A moment hierarchy for spins 1 on an 11-site fragment of the face-centred cubic lattice

All 11 sites have spin s = 1. H = Σ J Sᵢ·Sⱼ over 18 bonds:
J = 1 on the path 5–6–…–9, 1–2, 1–3, 2–3, 2–4, 3–4, 4–7, 4–8, 4–9, 5–10, 6–10, 7–10, 7–11, 8–11, 9–11
It has 177,147 states and 8 site symmetries. Enclose its ground-state energy E₀.

Bounds are rounded outwards (lower ones down, upper ones up). Gaps and percentages come from the printed bounds.

Luttinger–Tisza. As a matrix, J + diag(μ) ⪰ 0 for μ = 2 on {1,5,9,11}, 1 on {2,3,6,8,10} and 4 on {4,7}. Then H + ½Σ μSᵢ² is a sum of squares, and E₀ ≥ −½Σ μ s(s+1) = −½(4×2×2 + 5×1×2 + 2×4×2) ≥ −21.000. With s² instead, unentangled states have ⟨H⟩ ≥ −10.500.

Or split H into solvable pieces and their symmetry images, and add up the minima. S(A) sums the spins on the sites A:
  0.5 S₄·S(2,3,7,8,9) ≥ −0.5×1×(5 + 1) = −3; likewise S₇·S(4,6,8,10,11)
  0.5 S₄·S(2,3,8,9) ≥ −0.5×1×(4 + 1) = −2.5; likewise S₇·S(6,8,10,11)
  0.5 S(1,2,3)² ≥ 0; likewise S(5,6,10)²
  0.5 S(8,9,11)² ≥ 0
Pairs in several pieces get their full J: 2×0.5 = 1 on 2–4, 4–7, 4–8, 4–9 (and pairs equivalent by symmetry). Subtract the squares' s(s+1) terms, 4.5×2 = 9. So E₀ ≥ −2×3 − 2×2.5 − 9 = −20. Luttinger–Tisza's optimum would make 0.5 S₄·S(2,3,7,8,9) ≈ −4.00, below its minimum.

From above, couple spins of sizes a and b to c (a ⊗ b → c), step by step. In a coupled state Sᵢ acts as gᵢS(A) (projection theorem), with g = 1 at first. Joining A to B adds the energy K times the product S(A)·S(B), where K = Σ J gᵢgⱼ over the bonds between them:
  Align S(2,3) to 2: g = 1/2, inner bonds 1×1 = 1.
  Align S(4,11) to 2: g = 1/2.
  Align S(6,10) to 2: g = 1/2, inner bonds 1×1 = 1.
  Align S(7,9) to 2: g = 1/2.
  S(7,9) with S₈, 2 ⊗ 1 → 2: product (6 − 6 − 2)/2 = −1, K = 2×1×(1/2) = 1, energy −1; g scales by (6 − 1)/6 = 5/6 and 1/6.
  S₅ with S(6,10), 1 ⊗ 2 → 1: product (2 − 2 − 6)/2 = −3, K = 2×1×(1/2) = 1, energy −3; g scales by (2 − 3)/2 = −1/2 and 3/2.
  S₁ with S(2,3), 1 ⊗ 2 → 1: product (2 − 2 − 6)/2 = −3, K = 2×1×(1/2) = 1, energy −3; g scales by (2 − 3)/2 = −1/2 and 3/2.
  S(1,2,3) with S(7,8,9), 1 ⊗ 2 → 3: product (12 − 2 − 6)/2 = 2, K = 0, energy 0; g scales by (2 + 2)/12 = 1/3 and 2/3.
  S(4,11) with S(5,6,10), 2 ⊗ 1 → 3: product (12 − 6 − 2)/2 = 2, K = 0, energy 0; g scales by (6 + 2)/12 = 2/3 and 1/3.
  S(1,2,3,7,8,9) with S(4,5,6,10,11), 3 ⊗ 3 → 0: product (0 − 12 − 12)/2 = −12, K = 2×1×(1/4)×(1/3) + 4×1×(5/18)×(1/3) + 2×1×(1/4)×(5/18) + 2×1×(1/9)×(1/3) = 0.75, energy −9.
So E₀ ≤ 2×1 − 1 − 2×3 − 9 = −14, with S = 0.

Matrix-product states of spin 0 keeping 10 and 25 multiplets (0.5 s) certify E₀ ≤ −14.885 and −14.886. From below, minimize ⟨H⟩ over moments that obey ⟨O†O⟩ ≥ 0 for O in a growing span of operators, and two commutator conditions that any ground state meets. Quadratics are Sᵢ·Sⱼ, Sᵢ×Sⱼ and the symmetric traceless tensors SᵢᵃSⱼᵇ (also with i = j). Gaps are relative to the best trial energy, −14.886:
  the identity and the 11 spins, which is Luttinger–Tisza with the best μ (21 moments, <0.1 s): E₀ ≥ −21.000, gap 41%
  + quadratics on the 18 bonds (183 moments, <0.1 s): E₀ ≥ −15.399, gap 3.4%
  + quadratics on 34 pairs within distance 2 (324 moments, 0.1 s): E₀ ≥ −15.209, gap 2.2%
  + quadratics on all 55 pairs (442 moments, 0.3 s): E₀ ≥ −15.153, gap 1.8%
  + ⟨[H, Sᵢ·Sⱼ×Sₖ]⟩ = 0 (442 moments, 0.3 s): E₀ ≥ −15.135, gap 1.7%
  + ⟨[O†, [H, O]]⟩ ≥ 0 (442 moments, 0.9 s): E₀ ≥ −15.115, gap 1.5%
  + Sᵢ(Sⱼ·Sₖ) and Sᵢ·Sⱼ×Sₖ on connected sites (1456 moments, 3 s): E₀ ≥ −14.898, gap 0.081%
So −1.3544 ≤ E₀/11 ≤ −1.3532. Entanglement gains at least −10.5 + 14.886 = 4.386, and the enclosure's width, 0.012, is 0.27% of that.

The quadratics gain 5.847 in reaching −15.153. That bound falls to −15.667 (9% of the gain lost) without Sᵢ·Sⱼ, falls to −17.753 (44% of the gain lost) without Sᵢ×Sⱼ and falls to −15.158 (under 1% of the gain lost) without the tensors.

Uncertified mean ⟨Sᵢ·Sⱼ⟩ in the last relaxation (trial state in brackets), for 25 of the 55 pairs:
  distance 1: −1.477 (−1.482) on 4 pairs like 1–2, 0.982 (1.000) on 2 pairs like 2–3, −1.269 (−1.271) on 4 pairs like 2–4, −0.852 (−0.866) on 4–7, −0.362 (−0.349) on 2 pairs like 4–8, −0.888 (−0.890) on 2 pairs like 4–9, −0.732 (−0.745) on 2 pairs like 8–9
  distance 2: 0.919 (0.919) on 2 pairs like 1–4
  distance 3: −0.551 (−0.563) on 2 pairs like 1–7
  distance 4: 0.553 (0.569) on 4 pairs like 1–6
The pieces' gap of 34% arises as the trial state's unrounded correlations give 0.5 S₄·S(2,3,7,8,9) ≈ −2.32 against −3, 0.5 S₄·S(2,3,8,9) ≈ −1.89 against −2.5, 0.5 S(1,2,3)² ≈ 1.0 against 0 and 0.5 S(8,9,11)² ≈ 0.47 against 0.

With ⟨H⟩ at most the trial energy, quadratics and commutators certify that in any ground state ⟨Sᵢ·Sⱼ⟩, averaged over the 2 pairs like 2–3, is in [−0.407, 1], which leaves its sign open. Likewise S(S+1) ≤ 2.2, so the total spin is at most 1.